Lattice gas on a chain with the infinite-range repulsion 81(2/3)ʳ, altered at short range

Each site of an infinite chain holds at most one classical particle, and every pair at distance r costs V(r) = 81(2/3)ʳ, except that V(4) = 11. Bound the least energy per site, E₀, over all configurations of density θ = 4/11, 2/5, 4/9 or 6/11.

Bounds, including those on the terms of a sum, are rounded outwards (lower ones down, upper ones up) after allowing for numerical error, so even a round value can move by one in the last place. Gaps come from the printed bounds.

Number the particles along the chain. The distance from one to its k-th successor is an integer with mean k/θ. If a potential U is convex, Jensen's inequality says that it costs least when that distance takes only the two nearest integers. Summing over k gives Hubbard's lower bound.

Here V = 54, 36, 24, 11, 32/3, 64/9, … is not convex, as its second difference is −1 at r = 3 and −29/9 at r = 5. The greatest convex U below V differs from it in U(3) = 47/2, U(5) = 722/81 and U(6) = 553/81.

Another bound treats distances below R exactly, by a linear program over the frequencies of R-site windows. The positive tail can be dropped, or kept as a convex potential by extending it linearly inwards. For R = 5 the extension is 224/9, 64/3, 160/9 and 128/9 at r = 1, 2, 3 and 4, which leaves 262/9, 44/3, 56/9 and −29/9 for the windows. Hubbard's bound on the convex part is then added to theirs.

At θ = 4/11, k = 1 to 4 cost at least (U(2) + 3U(3))/4 = 26.625, (U(5) + U(6))/2 ≥ 7.870, (3U(8) + U(9))/4 ≥ 2.897 and U(11) ≥ 0.936 per particle. Each further 4 in k adds 11 to the distances, and all those terms add at least 0.464. The sum, times θ, gives E₀ ≥ 14.106. The most even pattern, 10100100100 repeated, has E ≤ 14.614. Domains that repeat 10101000101000 on 7/11 and 10101000 on 4/11 of the chain do better, with E ≤ 14.235. So Hubbard's bound leaves a gap of 0.91% of that energy. The table gives the lower bounds from windows, with their gaps.

R | tail dropped | tail kept
5 | 9.727 (32%) | 13.744 (3.4%)
6 | 10.681 (25%) | 14.068 (1.2%)
8 | 12.547 (12%) | 14.177 (0.41%)
10 | 13.625 (4.3%) | 14.194 (0.29%)

So 14.194 ≤ E₀ ≤ 14.235.

At θ = 2/5, k = 1 to 2 cost at least (U(2) + U(3))/2 = 29.75 and U(5) ≥ 8.913 per particle. Each further 2 in k adds 5 to the distances, and all those terms add at least 6.167. The sum, times θ, gives E₀ ≥ 17.932. The most even pattern, 10100 repeated, has E ≤ 18.734. Repeating 1010101000 does better, with E ≤ 18.083. So Hubbard's bound leaves a gap of 0.84%.

R | tail dropped | tail kept
5 | 12.000 (34%) | 17.666 (2.3%)
6 | 14.099 (22%) | 17.904 (0.99%)
8 | 16.233 (10%) | 18.068 (0.083%)
10 | 17.181 (5.0%) | 18.068 (0.083%)

So 18.068 ≤ E₀ ≤ 18.083.

At θ = 4/9, k = 1 to 4 cost at least (3U(2) + U(3))/4 = 32.875, (U(4) + U(5))/2 ≥ 9.9567, (U(6) + 3U(7))/4 ≥ 5.2623 and U(9) ≥ 2.1069 per particle. Each further 4 in k adds 9 to the distances, and all those terms add at least 1.4361. The sum, times θ, gives E₀ ≥ 22.949. The most even pattern, 101010100 repeated, has E ≤ 23.427. Repeating 101010101010101000 does better, with E ≤ 23.259. So Hubbard's bound leaves a gap of 1.3%.

R | tail dropped | tail kept
5 | 17.111 (26%) | 22.833 (1.8%)
6 | 18.277 (21%) | 22.965 (1.3%)
8 | 21.043 (9.5%) | 23.144 (0.49%)
10 | 22.272 (4.2%) | 23.222 (0.16%)

So 23.222 ≤ E₀ ≤ 23.259.

At θ = 6/11, k = 1 to 6 cost at least (U(1) + 5U(2))/6 = 39, (U(3) + 2U(4))/3 ≥ 15.1666, (U(5) + U(6))/2 ≥ 7.8703, (2U(7) + U(8))/3 ≥ 4.2139, (5U(9) + U(10))/6 ≥ 1.9899 and U(11) ≥ 0.9364 per particle. Each further 6 in k adds 11 to the distances, and all those terms add at least 0.8619. The sum, times θ, gives E₀ ≥ 38.203. The most even pattern, 11010101010 repeated, has E ≤ 38.850. Domains that repeat 10 on 2/11 and 111010101010101010 on 9/11 of the chain do better, with E ≤ 38.739. So Hubbard's bound leaves a gap of 1.4%.

R | tail dropped | tail kept
5 | 29.636 (23%) | 38.364 (0.97%)
6 | 31.560 (19%) | 38.472 (0.69%)
8 | 35.547 (8.2%) | 38.619 (0.31%)
10 | 37.318 (3.7%) | 38.682 (0.15%)

So 38.682 ≤ E₀ ≤ 38.739.

The linear programs took 0.7 s.